Spin conditions in density-matrix bounds: CuSi, (11e, 8o)

The bond length is set to 2.17 Å. H is the Coulomb Hamiltonian of 11 electrons in the 8 natural orbitals of a CASSCF/cc-pVDZ solution, averaged equally over ⁴A₂ and ²B₂, with 16 inner orbitals (9 a₁, 1 a₂, 3 b₁, 3 b₂) kept full. This finite model is defined by its integrals in double precision, and its lower bounds say nothing about the continuum.

Orbitals (C2v labels; main atomic weights; outer means beyond the valence shells):
1 (b₂), 2 (b₁): Cu 3dπ
3 (a₁): σ; Si 3s 79%, Cu 3d 10%
4 (a₁): σ on Cu; Cu 3d 87%, Si 3s 8%
5 (a₁): σ; Si 3p 72%, Cu 4s 18%
6 (b₂), 7 (b₁): Si 3pπ
8 (a₁): outer Cu dσ

The determinant Φ with occupations |22221110⟩ and unpaired spins up lies at −1927.8280 hartree. E is H's lowest quartet eigenvalue, in millihartree (mEh) from there, and −E will be called the correlation energy. How much does each way of imposing the spin tighten the lower bound, and can the bounds order the quartet and the doublet of this H?

Energy bounds are rounded outwards (lower ones down, upper ones up). The gaps and percentages that follow come from the printed numbers, and are rounded up where marked ≤.

⟨H⟩ is linear in the one- and two-electron density matrices (the moments), so its minimum under conditions that every state obeys is a lower bound, here certified in interval arithmetic. The minimizing moments are called the optimum. With annihilators a, occupations n = a†a and their total N, ⟨B†B⟩ ≥ 0 for any linear combination B of monomials aa (D), a†a† (Q) or a†a (G). For aaa (T1) or a†aa (T2), the three-electron terms cancel in ⟨B†B + BB†⟩ ≥ 0. T2′ is ⟨B†B + CC†⟩ ≥ 0, where C is of type a†aa and B adds single annihilators to it.

Full CI (144 ⁴A₂ functions) gives a state Ψ with the leading weights |22221110⟩ 0.990, |22201112⟩ 0.0045, |21221120⟩ 0.00079, |21211121⟩ 0.00073, |12211211⟩ 0.00064, |22111112⟩ 0.00055 and occupations 1.999, 1.998, 1.997, 1.988, 1.001, 1.001, 1.002, 0.014. Ψ proves E ≤ −19.608 and is numerically exact, so a lower bound's gap to that is its own slack. The lowest doublet (²B₂, led by |22222100⟩ 0.967, |22220120⟩ 0.011) is at most −15.260 and the lowest sextet (⁶A₂, led by |22211111⟩ 0.967, |22121111⟩ 0.015) is at most 874.7.

With only ⟨X(N − 11)⟩ = 0, for X = 1 or a†a, every spin is admitted. ⟨X(S_z − 3/2)⟩ = 0 admits every S ≥ 3/2. ⟨S²⟩ = 15/4 on spin-averaged moments admits mixtures, such as 5/8 doublet and 3/8 sextet (5/8×3/4 + 3/8×35/4 = 15/4). Those trial states give 5/8×(−15.260) + 3/8×874.7 ≈ 318.5, which is above E, so this mixture does no harm. One can also fix ⟨S²⟩ together with any S_z of the quartet. In the top component, S_z = 3/2, which is Ψ's and has 7 ↑ and 4 ↓ electrons, ⟨S₋S₊⟩ = 15/4 − 3/2×5/2 = 0, so ⟨XS₊⟩ = 0 as well.

Lower bounds on E, with gaps over the correlation energy:
imposed | moments | DQG | DQG+T1 | DQG+T1+T2′ | seconds | ⟨S²⟩ at DQG
no spin | 352 | −25.49 (30%) | −23.23 (18%) | −19.817 (1.1%) | 0.1/0.2/1.6 | 3.16
S², averaged | 352 | −23.63 (21%) | −21.77 (11%) | −19.691 (0.42%) | 0.09/0.2/1.6 | 3.75
S_z = 3/2 alone | 876 | −20.048 (2.2%) | −19.707 (0.50%) | −19.609 (≤ 0.0051%) | 0.6/1.0/8.0 | 3.75
S², S_z = 1/2 | 876 | −23.12 (18%) | −21.431 (9.3%) | −19.670 (0.32%) | 0.5/1.0/7.7 | 3.75
S², S_z = 3/2, S₊ | 876 | −20.039 (2.2%) | −19.705 (0.49%) | −19.609 (≤ 0.0051%) | 0.5/1.0/8.3 | 3.75

The top component closes 89% of the averaged DQG gap.

Even in the top component, the DQG optimum violates T1, for example on orbitals 3 [σ], 4 [σ on Cu] and 8 [outer Cu dσ]. For B = a₈↓a₄↓a₃↓ (braces are anticommutators), {B†, B} = n₃↓n₄↓n₈↓ + (1−n₃↓)(1−n₄↓)(1−n₈↓) = 1 − n₃↓ − n₄↓ − n₈↓ + n₃↓n₄↓ + n₃↓n₈↓ + n₄↓n₈↓ has the rounded mean 0.0000 in Ψ, but −0.0002 in that optimum. Alone, this inequality gives E ≥ −20.027, closing 2.8% of the gap.

There too, the DQG optimum violates T2, for example on orbitals 3 [σ], 4 [σ on Cu], 7 [Si 3pπ] and 8 [outer Cu dσ]. Take B₁ = a†₇↓a₈↓a₃↓ and B₂ = a†₇↓a₈↓a₄↓.
rounded mean of | Ψ | DQG
{B₁†, B₁} = n₃↓(1−n₇↓)n₈↓ + (1−n₃↓)n₇↓(1−n₈↓) = n₇↓ − n₃↓n₇↓ + n₃↓n₈↓ − n₇↓n₈↓ | 0.00569 | 0.00544
{B₂†, B₂} = n₄↓(1−n₇↓)n₈↓ + (1−n₄↓)n₇↓(1−n₈↓) | 0.00075 | 0.00031
{B₁†, B₂} = [(1−n₇↓)n₈↓ − n₇↓(1−n₈↓)]a†₃↓a₄↓ = −(n₇↓ − n₈↓)a†₃↓a₄↓ | −0.00157 | −0.00163
In the last column the cross term's size exceeds the Cauchy–Schwarz limit √(0.00544×0.00031) = 0.00130. For B = B₁ + 3B₂, ⟨B†B + BB†⟩ = 0.00544 + 9×0.00031 − 6×0.00163 = −0.00155, against 0.00302 in Ψ. Alone, this 2×2 block gives E ≥ −20.037, closing 0.5% of the gap.

With averaged moments, the DQG optimum violates T1, for example on orbitals 4 [σ on Cu], 6 [Si 3pπ] and 8 [outer Cu dσ]. Take B₁ = a₈↑a₆↑a₄↓ and B₂ = a₈↑a₆↓a₄↑.
rounded mean of | averaged Ψ | DQG
{B₁†, B₁} = n₄↓n₆↑n₈↑ + (1−n₄↓)(1−n₆↑)(1−n₈↑) = 1 − n₄↓ − n₆↑ − n₈↑ + n₄↓n₆↑ + n₄↓n₈↑ + n₆↑n₈↑ | 0.0014 | 0.0011
{B₂†, B₂} = n₄↑n₆↓n₈↑ + (1−n₄↑)(1−n₆↓)(1−n₈↑) | 0.0006 | −0.0002
{B₁†, B₂} = [n₈↑ + (1−n₈↑)]a†₄↓a†₆↑a₆↓a₄↑ = a†₄↓a†₆↑a₆↓a₄↑ | 0.0000 | 0.0021
The last column's −0.0002 for B₂ is already impossible, and the cross term makes it worse. For B = B₁ − B₂, ⟨B†B + BB†⟩ = 0.0011 − 0.0002 − 2×0.0021 = −0.0033, against 0.0020 in the averaged Ψ.

The doublet is bounded with averaged moments and ⟨S²⟩ = 3/4. With the top component's bounds and the two trial energies, that encloses its height above the quartet.
conditions | doublet ≥ | at least | at most
DQG | −20.77 | −20.77 − (−19.608) = −1.162 | −15.260 − (−20.039) = 4.779
DQG+T1 | −18.73 | −18.73 − (−19.608) = 0.878 | −15.260 − (−19.705) = 4.445
DQG+T1+T2′ | −15.450 | −15.450 − (−19.608) = 4.158 | −15.260 − (−19.609) = 4.349
DQG+T1 proves that the quartet is the lower of the two in these orbitals, and the last rung pins the splitting to a width of 0.191, or 4.4% of the trial energies' difference.